Two electrons and a fixed charge of 1.2, lowest ³Pᵉ state: bounding the mean distance between the electrons from both sides by a moment bootstrap

Electrons 1 and 2 move around a fixed nucleus of charge 1.2. Their distances from it are a and b, and from each other u, and ∇ acts on the coordinates of both. E is the lowest level with orbital angular momentum 1 and even parity. In atomic units
  H = −∇²/2 + V, with V = −6/(5a) − 6/(5b) + 1/u.
Take it as known from a trial state that E ≤ −0.20172. The trial state's other means are not bounds, however. The task is to bound the mean distance between the electrons in the exact state, without a basis set.

Use Hylleraas's coordinates s = a + b, t = a − b and u. Let p = ab, and let c = (a² + b² − u²)/(2ab) be the cosine of the angle at the nucleus. So V = 1/u − 6s/(5p), and the configurations are |t| ≤ u ≤ s. The Cartesian coordinates x₁, y₁, x₂, y₂ are measured from the nucleus. The lowest state with angular momentum 0 about the z axis is unique and has no nodes beyond those that its symmetry forces, so it is χ times a function of s, t and u that is even in t, where χ = x₁y₂ − y₁x₂. As ∇²χ = 0, ∇²(χf) = χΔf, where Δf = ∇²f + 2∇χ·∇f/χ. Then
  |∇s|² = 2, |∇t|² = 2, |∇u|² = 2, ∇s·∇t = 0, ∇s·∇u = s(1 − c)/u, ∇t·∇u = t(1 + c)/u, Δs = 4s/p, Δt = −4t/p, Δu = 8/u.
The quantity to bound is the mean of O = u. In the trial state, which comes from a large variational calculation, this mean is about 10.0 (computed).

Let ψ be the lowest state, ⟨X⟩ the mean of X with weight |ψ|², and g = ∇ ln(ψ/χ). For any function f, ⟨f(H − E)⟩ = 0, which after integrating by parts reads
  ⟨f|g|²/2 + f(V − E) − Δf/4⟩ = 0.
For any vector field Y, integrating by parts gives
  ⟨Y·g + div Y/2⟩ = 0,
where div includes the weight |χ|², so that div(h∇v) = ∇h·∇v + hΔv. Here Y and ∇f must stay bounded near the charges, have no jumps, and grow at most like a power, so that no boundary term is left. The bootstrap keeps a few of these identities, forgets that they come from a wave function, and allows any probability distribution of the configuration and of g that satisfies them. The bound is the most extreme mean of any allowed distribution. An identity that this distribution already satisfies can't improve it alone. One that it violates may not either, if other distributions tie with it. To prove a bound, add the identities with multipliers, so that f and Y become sums, and κ multiplies the virial theorem, ⟨|g|²/2 − V′/2⟩ = 0, where V′ is the derivative of V with respect to a dilation, which multiplies each term by its degree in length. Completing the square in g gives
  ⟨f(V − E) − κV′/2 − Δf/4 + div Y/2 − |Y|²/(2(f + κ))⟩ ≤ 0, provided that f ≥ 0 and f + κ ≥ 0.
As f ≥ 0, this stays true with E raised to −0.20172. Call the function in these brackets U. Then if O + U ≥ C everywhere, ⟨O⟩ ≥ C, and if O − U ≤ C everywhere, ⟨O⟩ ≤ C. “Proved” means that this was verified rigorously for all configurations by Bernstein subdivision. Proved bounds are rounded outwards. Limits are for ε → 0⁺, and a vanishing probability can still add to a mean that is large there. The distributions are rounded, so they meet even the kept identities only to within about 3% of their terms.

Each round scans a list of 25 simple identities for single additions, taking each f with its matching Y. It also looks for groups, by adding all the identities up to some degree and, if they gain, dropping the least useful in turn. It sets aside additions that gain too little, are numerically doubtful, or would bring more than 8 new identities or 18 in all. Of the rest it keeps the one with the largest estimate of ln(old gap/new gap)/(n + 1), even if another has a better bound. Here n is the number of identities added, and the gap is to the trial state's mean of O. Any other additions shown are picked afterwards, and only if their bounds are worse and don't nearly tie. The tests on the distributions also come afterwards, and play no part in the choice.

First the lower bound. Start with (1) and (2):
  (1) f = 1: ⟨|g|²⟩/2 + ⟨1/u⟩ − 6⟨s/p⟩/5 − E = 0.
  (2) Y = ∇s: ⟨∇s·g⟩ + 2⟨s/p⟩ = 0.
With f = 33.3 and Y = 20∇s, ⟨O⟩ ≥ 6.2 is proved.
The allowed distribution with the smallest ⟨O⟩ is about this one (computed), which no wave function has:
  probability 0.51 at s = 18, t = 6, u = 6 (in line on the same side of the nucleus), with g = −0.601∇s
  probability 0.35 at s = 6.3, t = 1.3, u = 6.3 (in line on opposite sides of the nucleus), with g = −0.601∇s
  probability 0.14 at s = 6.3, t = 5, u = 6.3 (in line on opposite sides of the nucleus), with g = −0.601∇s

Round 1. Some of the candidate identities, tested on this distribution with E = −0.20172:
  (3) f = t²: ⟨t²|g|²⟩/2 − 1 + ⟨t²/u⟩ + 2⟨t²/p⟩ − 6⟨st²/p⟩/5 − E⟨t²⟩ = 0.
    Here the left side is 8.1 − 1.0 + 3.7 + 2.5 − 13.2 + 4.5 ≈ 4.6.
  (4) Y = t²∇s: ⟨t²∇s·g⟩ + 2⟨st²/p⟩ = 0.
    Here the left side is −27.0 + 22.0 ≈ −5.0.
  (5) Y = ∇u: ⟨∇u·g⟩ + 4⟨1/u⟩ = 0.
    Here the left side is −0.589 + 0.651 ≈ 0.062.
  (6) f = u²: ⟨u²|g|²⟩/2 − 5 + ⟨u⟩ − 6⟨su²/p⟩/5 − E⟨u²⟩ = 0.
    Here the left side is 13.7 − 5.0 + 6.1 − 28.0 + 7.6 ≈ −5.6.
  (7) Y = u²∇s: ⟨u²∇s·g⟩ + ⟨s(1 − c)⟩ + 2⟨su²/p⟩ = 0.
    Here the left side is −45.4 + 6.2 + 46.7 ≈ 7.5.
  (8) The virial theorem, from ⟨[H, G]⟩ = 0 for the generator G of dilations: ⟨|g|²⟩/2 + ⟨1/u⟩/2 − 3⟨s/p⟩/5 = 0.
    Here the left side is 0.361 + 0.081 − 0.360 ≈ 0.082.
Adding identities to those kept so far would give (computed):
  (3) and (4): no gain (meaning under about 1% of what is left to gain)
  (5): no gain
  (6) and (7): no gain
  (8): ⟨O⟩ ≥ 7.4
Keep (8). With f = 30, Y = 30∇s and κ = 40, ⟨O⟩ ≥ 7.3 is proved.
One more round was tried, but did not end in a better proved bound.

Now the upper bound. Start with (1) and (2).
No bound is found with these alone, so the search first adds (9), (10) and (11):
  (9) f = u: ⟨u|g|²⟩/2 − 2⟨1/u⟩ + 1 − 6⟨su/p⟩/5 − E⟨u⟩ = 0.
  (10) Y = u∇s: ⟨u∇s·g⟩ + ⟨s(1 − c)/u⟩/2 + 2⟨su/p⟩ = 0.
  (11) Y = t∇t: ⟨t∇t·g⟩ + 1 − 2⟨t²/p⟩ = 0.
With f = 110 + 51.6u and Y = (100 + 17u)∇s − 14t∇t, ⟨O⟩ ≤ 32 is proved.
The allowed distribution with the largest ⟨O⟩ is about this one (computed), which no wave function has:
  probability 0.87 at s = 8, t = 0, u = 8 (in line on opposite sides of the nucleus), with g = −0.451∇s
  probability 0.13 at s = 215, t = 180, u = 180 (in line on the same side of the nucleus), with g = −0.336∇s + 0.268∇t
  probability 2.8ε² at s = 1/ε + ε, t = 1/ε, u = 1/ε (electron 2 at the nucleus, electron 1 far away, in line on the same side of the nucleus), with g = −0.329∇s + 0.271∇t

Round 1. Some of the candidate identities, tested on this distribution with E = −0.20172:
  (5) as above.
    Here the left side is −0.715 + 0.438 ≈ −0.277.
  (12) f = s: ⟨s|g|²⟩/2 + ⟨s/u⟩ − ⟨s/p⟩ − 6⟨s²/p⟩/5 − E⟨s⟩ = 0.
    Here the left side is 6.6 + 1.0 − 0.4 − 13.0 + 7.0 ≈ 1.2.
  (13) Y = s∇u: ⟨s∇u·g⟩ + ⟨s(9 − c)/u⟩/2 = 0.
    Here the left side is 8.70 + 4.97 ≈ 13.67.
  (14) Y = u∇u: ⟨u∇u·g⟩ + 5 = 0.
    Here the left side is 6.26 + 5.00 ≈ 11.26.
  (8) as above.
    Here the left side is 0.201 + 0.055 − 0.266 ≈ −0.010.
  (15) Y = s∇s: ⟨s∇s·g⟩ + 1 + 2⟨s²/p⟩ = 0.
    Here the left side is −25.1 + 1.0 + 21.6 ≈ −2.5.
Adding identities to those kept so far would give (computed):
  (5): ⟨O⟩ ≤ 29.0
  (5), (12), (13) and (14): ⟨O⟩ ≤ 22.7
  (8): no gain
  (12) and (15): ⟨O⟩ ≤ 30.0
Keep (5), (12), (13) and (14). Leaving one of them out would give, for example (computed):
  (5), (12) and (13) alone: ⟨O⟩ ≤ 26.0
  (5), (12) and (14) alone: ⟨O⟩ ≤ 26.1
With f = 210 + 9s + 40.5u and Y = (180 + 15.4u)∇s − 14.3t∇t + (−30 + 4s − 3.9u)∇u, ⟨O⟩ ≤ 23 is proved.
The allowed distribution with the largest ⟨O⟩ is about this one (computed), which no wave function has:
  probability 0.59 at s = 9.1, t = 0, u = 9.1 (in line on opposite sides of the nucleus), with g = −0.485∇s + 0.044∇u
  probability 0.41 at s = 32.4, t = 26.6, u = 27.4 (42° apart as seen from the nucleus), with g = −0.374∇s + 0.236∇t + 0.0045∇u
  probability 5ε at s = 1/ε + 7.6, t = 1/ε, u = 1/ε + 7.6 (electron 1 far away, in line on opposite sides of the nucleus), with g = −0.311∇s + 0.289∇t − 0.002∇u
  probability 0.96ε at s = 1/ε + 12, t = 1/ε, u = 1/ε + 12 (electron 1 far away, in line on opposite sides of the nucleus), with g = −0.311∇s + 0.289∇t − 0.002∇u
  probability 0.64ε² at s = 1/ε² + 1/ε, t = 0, u = 1/ε (both far away, in the same direction from the nucleus), with g = −0.444∇u
  probability 0.018ε² at s = ε + ε², t = 0, u = ε² (both at the nucleus, in the same direction from the nucleus), with g = −0.857∇s + 0.14∇u

Round 2. Some of the candidate identities, tested on this distribution with E = −0.20172:
  (8) as above.
    Here the left side is 0.195 + 0.049 − 0.249 ≈ −0.005.
  (15) as above.
    Here the left side is −18.4 + 1.0 + 17.7 ≈ 0.3.
  (7) as above.
    Here the left side tends to −∞.
  (3) as above.
    Here the left side tends to +∞.
  (16) f = su: ⟨su|g|²⟩/2 + ⟨s(c − 5)/u⟩/2 + ⟨s⟩ − ⟨su/p⟩ − 6⟨s²u/p⟩/5 − E⟨su⟩ = 0.
    Here the left side tends to +∞.
  (17) Y = st∇t: ⟨st∇t·g⟩ + ⟨s⟩ − 2⟨st²/p⟩ = 0.
    Here the left side tends to +∞.
  (18) Y = su∇s: ⟨su∇s·g⟩ + ⟨s²(1 − c)/u⟩/2 + ⟨u⟩ + 2⟨s²u/p⟩ = 0.
    Here the left side tends to −∞.
Adding identities to those kept so far would give (computed):
  (8): no gain
  (3), (7), (15), (16), (17) and (18): ⟨O⟩ ≤ 11.5
  (15): ⟨O⟩ ≤ 22.1
Keep (3), (7), (15), (16), (17) and (18). Leaving one of them out would give, for example (computed):
  (3), (7), (15), (16) and (17) alone: ⟨O⟩ ≤ 13.4
  (3), (7), (15), (16) and (18) alone: ⟨O⟩ ≤ 21.8
With f = 38 + 3s − 14u + 2.51su + 0.31t² and Y = (26 + 4.2s − 9.3u + 0.97su + 0.156u²)∇s + (0.7t − 0.57st)∇t + (−16.5 + 1.2s − 0.9u)∇u, ⟨O⟩ ≤ 11.52 is proved.

Round 3. Some of the candidate identities:
  (19) Y = t²∇u: ⟨t²∇u·g⟩ + ⟨t²(5 + c)/u⟩ = 0.
Adding identities to those kept so far would give (computed):
  (8): ⟨O⟩ ≤ 11.33
  (6): ⟨O⟩ ≤ 11.43
  (19): ⟨O⟩ ≤ 11.42
  (4): ⟨O⟩ ≤ 11.22
Keep (4). With f = 35.5 + 1.9s − 10.67u + 1.96su + 0.67t² and Y = (22.9 + 3s − 6.92u + 0.7su + 0.2t² + 0.1599u²)∇s + (1.1t − 0.52st)∇t + (−14.2 + s − 0.9u)∇u, ⟨O⟩ ≤ 11.28 is proved.
One more round was tried, but did not end in a better proved bound.

Together, 7.3 ≤ ⟨O⟩ ≤ 11.28.